Thermal correlation of the spin-½ Heisenberg ferromagnet on the trimerized chain at T = 5

The infinite trimerized chain has sites A, B and C in each cell (x). With a bare letter meaning cell 0, the bonds of type 1 are the translates of A–B and B–C; those of type 2 are the translates of A–C(−1). Each site has Pauli matrices σ = (X, Y, Z), and H is the sum of −σᵢ·σⱼ over bonds of type 1 and −(1/4) σᵢ·σⱼ over bonds of type 2. Bound ⟨Z₁Z₂⟩, where spin 1 is on A and spin 2 is on B, in any equilibrium state at temperature T = 5 that has all of H's symmetries.

Bounds are rounded outwards (lower ones down, upper ones up), unless marked "about". Gaps come from the printed numbers.

In equilibrium no local operator a can lower the free energy, which gives the energy–entropy balance ⟨a†[H,a]⟩/T ≥ ⟨a†a⟩ ln(⟨a†a⟩/⟨aa†⟩). The right side is convex, and so at least its tangent (1 + t)⟨a†a⟩ − c⟨aa†⟩ whenever c ≥ eᵗ.

Number the nearby sites 3 = C(−1), 4 = C. Then [H, Z₁] = 2iY₁X₂ − 2iX₁Y₂ + (1/2)iY₁X₃ − (1/2)iX₁Y₃, and so on. Symmetry, with complex conjugation, reduces the averages needed below to m₁ = ⟨Z₁Z₂⟩, m₂ = ⟨Z₁Z₄⟩, m₃ = ⟨Z₁Z₃⟩ and m₄ = ⟨Z₂Z₃⟩. Each inequality is scaled to whole numbers.

For a lower bound:
a = X₁X₂ − Y₁Y₂ has ⟨a†a⟩ = 2 + 2m₁, ⟨aa†⟩ = 2 + 2m₁ and ⟨a†[H,a]⟩ = 8m₁ + 4m₂ + 2m₃ + m₄, and with t = 0, c = 1 gives 8m₁ + 4m₂ + 2m₃ + m₄ ≥ 0.
a = X₂ − X₁ − iY₁Z₂ + iZ₁Y₂ has ⟨a†a⟩ = 4 − 12m₁, ⟨aa†⟩ = 4 + 4m₁ and ⟨a†[H,a]⟩ = −16 + 60m₁ − 12m₂ + 3m₃ − 3m₄, and with t = −1/4, c = 11/14 gives −107 + 845m₁ − 84m₂ + 21m₃ − 21m₄ ≥ 0.
The positive operator (1 − X₁X₃)(1 − Y₁Y₃) gives 1 − 3m₃ ≥ 0.
Added with weights 19, 1, 19, these make −88 + 997m₁ − 8m₂ + 2m₃ − 2m₄ ≥ 0. As no m exceeds 1 in size, m₁ ≥ 76/997, about 0.076.

For an upper bound:
a = X₂ − X₁ + iY₁Z₂ − iZ₁Y₂ has ⟨a†a⟩ = 4 + 4m₁, ⟨aa†⟩ = 4 − 12m₁ and ⟨a†[H,a]⟩ = 16 + 28m₁ + 4m₂ + 3m₃ + m₄, and with t = 1, c = 11/4 gives 31 − 177m₁ + 4m₂ + 3m₃ + m₄ ≥ 0.
As no m exceeds 1 in size, m₁ ≤ 13/59, about 0.220.

Imposing this for every a on k connected sites, at 12 equally spaced t up to ±1.1, with stationarity and positive density matrices on k + 1 sites, is a semidefinite program. Gaps are relative to a 14-site cluster's uncertified 0.157.
k | shapes of k sites | unknown averages | m₁ ≥ | m₁ ≤ | gap | time
1 | 2 | 2 | −0.004 | 0.334 | 215% | 0.09 s
2 | 2 | 4 | 0.111 | 0.179 | 43% | 0.1 s
3 | 2 | 14 | 0.147 | 0.161 | 8.9% | 0.5 s
4 | 2 | 36 | 0.1537 | 0.1585 | 3.1% | 9 s

At k = 4, the range is [−0.665, 0.334] without the balance inequalities, [0.153, 0.245] with only the negative t, [0.119, 0.159] with only the positive t, and [0.151, 0.161] with four t up to ±0.9. Leaving out stationarity changes neither end by as much as 0.001. At other temperatures, with the t spaced to suit, it is [0.047, 0.048] at T = 20, [0.088, 0.090] at T = 10, [0.228, 0.243] at T = 5/2 and [0.275, 0.307] at T = 5/4.